Two electrons on a sphere around a magnetic monopole, between two solvable couplings

Two electrons on a sphere that is pierced evenly by five flux quanta have H = ½(π₁² + π₂²) + V, with V = 10/r along the chord r, for unit radius. For a radius of 10 bohr the energy is E/100 hartree. The π are kinetic momenta, every Landau level is kept, and there is no Zeeman term. E is the lowest level with total angular momentum 0, whose states are spatially antisymmetric.

Bounds are rounded outwards (lower ones down, upper ones up), and λ's fraction of the way between the solvable couplings is rounded down. Relative errors come from the printed numbers.

Write the state as f(r) times the free state in the lowest Landau level. On f, H = 5/2 + K + V, and means ⟨…⟩ have the weight r¹¹ on [0, 2]. Here Krᵏ = ¼k(k + 12) rᵏ − k(k + 10) rᵏ⁻². With V = λ/r and ε = E − 5/2, f = Σcₖrᵏ needs k(k + 10)cₖ = λcₖ₋₁ + [¼(k − 2)(k + 10) − ε]cₖ₋₂, with c₀ = 1.

To end at degree 1 the series needs ε = 13/4, and then c₁ = (1/11)λ and c₂ = −13/96 + (1/264)λ². The largest zero of c₂, λ² = 143/4, λ ≈ 5.97913, gives the nodeless ground state f ≈ 1 + 0.5436r.

To end at degree 2 the series needs ε = 7, and then c₁ = (1/11)λ, c₂ = −7/24 + (1/264)λ² and c₃ = −(167/10296)λ + (1/10296)λ³. The largest zero of c₃, λ² = 167, λ ≈ 12.9228, gives likewise f ≈ 1 + 1.175r + 0.3409r².

ε(λ) is concave, being a minimum of linear functions, and λ = 10 lies at least 0.57906 of the way from 5.97913 to 12.9228, so ε ≥ 13/4 + 0.57906 × 15/4 ≥ 5.4214. The two exact states, used as trial states, give the tangents 13/4 + 4.02087 × 0.54180 ≤ 5.4286 and 7 − 2.9228 × 0.53844 ≤ 5.4263, whose slopes are their means of 1/r.

At λ = 10 itself, take ε = 5.08, the best from a scan, and stop at degree 2, working with exact coefficients and rounding only for display:
f ≈ 1 + (10/11)r + 0.16712r²
(K + V − 5.08)f ≈ 0.007576r + 0.3209r².
Both are positive, so Barta gives ε ≥ 5.08.
With 9.1 and degree 1:
f ≈ 1 + (10/11)r
(K + V − 9.1)f ≈ −0.009091 − 5.318r.
Their signs differ everywhere, so the mean energy is lower and ε ≤ 9.1.

⟨Krᵏ⟩ = 0 and ⟨r⟩ = 24/13 give ⟨r²⟩ = 24/7, ⟨r³⟩ = 32/5 and ⟨r⁴⟩ = 12. So Barta's unrounded f has ⟨f²⟩ ≈ 10.616, mean 5.08 + 0.3444078 and variance 0.0007149. The series ends at degree 3 with one change of sign at λ ≈ 6.873, where the second level is therefore at least 45/4, and it rises with λ, so Temple subtracts 0.0007149/(45/4 − 5.4244078).

Against the estimate ε ≈ 5.42431568 from 14 powers:
method | ε | relative error
chord | ≥ 5.4214 | 0.054%
series of degree 2 | ≥ 5.08 | 6.3%
Temple | ≥ 5.424285 | 0.00057%
better tangent | ≤ 5.4263 | 0.037%
series of degree 1 | ≤ 9.1 | 68%
mean of Barta's f | ≤ 5.424408 | 0.0017%
Hence 7.924285 ≤ E ≤ 7.924408.